A particle in a polyomino of 22 squares

· A B C ·
D E F G H
I J K L M
N O P Q R
S T U V ·

A to V are unit squares. Bound the lowest eigenvalue λ of the continuum −∇² in the lettered region, with ψ = 0 on its walls. Where is the coarse lower bound's slack?

Bounds are rounded outwards (lower ones down, upper ones up). Gaps come from the printed bounds.

Enlarging the region lowers λ, so the enclosing 5×5 box gives λ ≥ π²(1/25 + 1/25) ≥ 0.7895. Rounding it into a disc of the same area 22 also lowers it (Faber–Krahn), so λ ≥ 2.4048²π/22 ≥ 0.8258. Along a wall-to-wall chord of length ℓ, the kinetic energy is at least π²/ℓ² per unit probability. Summed over the axis-parallel chords through a point, 1/ℓ² is 1/25 + 1/25 = 2/25 in E, F, G, J, K, L, O, P and Q; 1/25 + 1/16 = 41/400 in D, I, N, T, U and V; 1/16 + 1/16 = 1/8 in S; 1/25 + 1/9 = 34/225 in A, B, C, H, M and R. So λ ≥ 2π²/25 ≥ 0.7895.

The inscribed 4×4 rectangle DEFGIJKLNOPQSTUV gives λ ≤ π²/8 ≤ 1.234. A better trial state mixes the normalized ground states of three rectangles, each extended by zero: u₁ on DEFGIJKLNOPQSTUV (4×4, level 1.234), u₂ on ABCEFGJKLOPQTUV (3×5, level 1.492) and u₃ on DEFGHIJKLMNOPQR (5×3, level 1.492). Where they overlap, (∫uᵢuⱼ, ∫∇uᵢ·∇uⱼ) is (0.828, 0.839) for u₁u₂ and u₁u₃; (0.820, 0.648) for u₂u₃. These are rounded to the safe side, and ψ = 10u₁ + 7u₂ + 7u₃ has ∫ψ² ≥ 510.2 and ∫|∇ψ|² ≤ 568.04, so λ ≤ 1.114.

Hersch's method gives each shared edge its own number p, and adds p∫ψ² over that edge to the energy on one side and −p∫ψ² on the other, which changes nothing in total. Each square then separates into intervals with these Robin coefficients at their ends (∞ at walls), and λ is at least the lowest square's level. The table gives each interval's two coefficients and its ground state, with rounded constants and coordinates measured within the square, and adds up the exact levels, each rounded down.

square | x ends: ground state | y ends: ground state | level ≥
A | (∞, −0.31): sin(1.34x) | (−1.29, ∞): sinh(0.960(1−y)) | 1.806 − 0.923 = 0.883
B | (0.31, 0.33): cos(0.779x − 0.38) | (−0.91, ∞): sin(0.515(1−y)) | 0.607 + 0.265 = 0.872
C | (−0.33, ∞): sin(1.33(1−x)) | (−1.28, ∞): sinh(0.943(1−y)) | 1.761 − 0.889 = 0.872
D | (∞, −1.25): sinh(0.888x) | (−0.37, ∞): sin(1.29(1−y)) | −0.789 + 1.668 = 0.879
E | (1.25, −0.28): sin(0.682x + 0.50) | (−0.32, 1.29): sin(0.647(1−y) + 0.46) | 0.464 + 0.418 = 0.882
F | (0.28, 0.3): cos(0.744x − 0.36) | (−0.27, 0.91): sin(0.569(1−y) + 0.56) | 0.552 + 0.323 = 0.875
G | (−0.3, 1.28): sin(0.668(1−x) + 0.48) | (−0.3, 1.28): sin(0.668(1−y) + 0.48) | 0.445 + 0.445 = 0.890
H | (−1.28, ∞): sinh(0.943(1−x)) | (−0.33, ∞): sin(1.33(1−y)) | −0.889 + 1.761 = 0.872
I | (∞, −0.87): sin(0.616x) | (0.16, 0.37): cos(0.706y − 0.22) | 0.380 + 0.498 = 0.878
J | (0.87, −0.19): cos(0.646x − 0.93) | (0.16, 0.32): cos(0.675y − 0.23) | 0.417 + 0.455 = 0.872
K | (0.19, 0.27): cos(0.664x − 0.28) | (0.19, 0.27): cos(0.664y − 0.28) | 0.441 + 0.441 = 0.882
L | (−0.27, 0.91): sin(0.569(1−x) + 0.56) | (0.28, 0.3): cos(0.744y − 0.36) | 0.323 + 0.552 = 0.875
M | (−0.91, ∞): sin(0.515(1−x)) | (0.31, 0.33): cos(0.779y − 0.38) | 0.265 + 0.607 = 0.872
N | (∞, −0.85): sin(0.661x) | (0.85, −0.16): cos(0.669y − 0.90) | 0.436 + 0.447 = 0.883
O | (0.85, −0.16): cos(0.669x − 0.90) | (0.85, −0.16): cos(0.669y − 0.90) | 0.447 + 0.447 = 0.894
P | (0.16, 0.32): cos(0.675x − 0.23) | (0.87, −0.19): cos(0.646y − 0.93) | 0.455 + 0.417 = 0.872
Q | (−0.32, 1.29): sin(0.647(1−x) + 0.46) | (1.25, −0.28): sin(0.682y + 0.50) | 0.418 + 0.464 = 0.882
R | (−1.29, ∞): sinh(0.960(1−x)) | (∞, −0.31): sin(1.34y) | −0.923 + 1.806 = 0.883
S | (∞, −0.85): sin(0.661x) | (∞, −0.85): sin(0.661y) | 0.436 + 0.436 = 0.872
T | (0.85, −0.16): cos(0.669x − 0.90) | (∞, −0.85): sin(0.661y) | 0.447 + 0.436 = 0.883
U | (0.16, 0.37): cos(0.706x − 0.22) | (∞, −0.87): sin(0.616y) | 0.498 + 0.380 = 0.878
V | (−0.37, ∞): sin(1.29(1−x)) | (∞, −1.25): sinh(0.888y) | 1.668 − 0.789 = 0.879

Hence λ ≥ 0.872, set by B, C, H, J, M, P and S. Subdividing tightens this. Each row below uses the optimal p on its grid for the lower bound, and Rayleigh–Ritz with piecewise biquadratic functions for the upper one. Graded parts grow as 1:3:5:… from both ends.

parts per side | numbers p | functions | lower | upper | gap/upper | time
1 | 34 | 69 | 0.880 | 0.912 | 3.5% | 10 ms
2 equal | 156 | 313 | 0.892 | 0.909 | 1.9% | 30 ms
4 equal | 664 | 1329 | 0.8994 | 0.9071 | 0.85% | 80 ms
8 equal | 2736 | 5473 | 0.9032 | 0.9066 | 0.38% | 0.3 s
8 graded | 2736 | 5473 | 0.9045 | 0.9063 | 0.20% | 0.3 s
16 graded | 11104 | 22209 | 0.90573 | 0.90625 | 0.057% | 1.9 s

The certificate's 0.872 closes 57% of the gap between Faber–Krahn's 0.8258 and the upper bound 0.90625.

With undivided squares, the best p makes all 22 levels equal, and their Lagrange multipliers act as probabilities. On the best trial state the 22 inequalities have a total slack of 0.90625 − 0.880 ≈ 0.026. The shares, uncertified, are:

square | multiplier | trial probability | slack
K | 16.3% | 16.9% | 0.3%
J, P (each) | 11.2% | 11.6% | 0.6%
F, L (each) | 10.0% | 9.9% | 1.1%
O | 8.1% | 8.5% | <0.1%
E, Q (each) | 6.0% | 5.8% | 25.2%
G | 5.7% | 5.3% | 22.7%
I, U (each) | 2.1% | 2.1% | 0.4%
N, T (each) | 1.6% | 1.6% | <0.1%
B, M (each) | 1.8% | 1.6% | 0.4%
D, V (each) | 0.7% | 0.7% | 3.7%
A, R (each) | 0.7% | 0.6% | 3.7%
C, H (each) | 0.7% | 0.6% | 3.3%
S | 0.3% | 0.3% | <0.1%
sum as rounded | 100.0% | 100.0% | 99.8%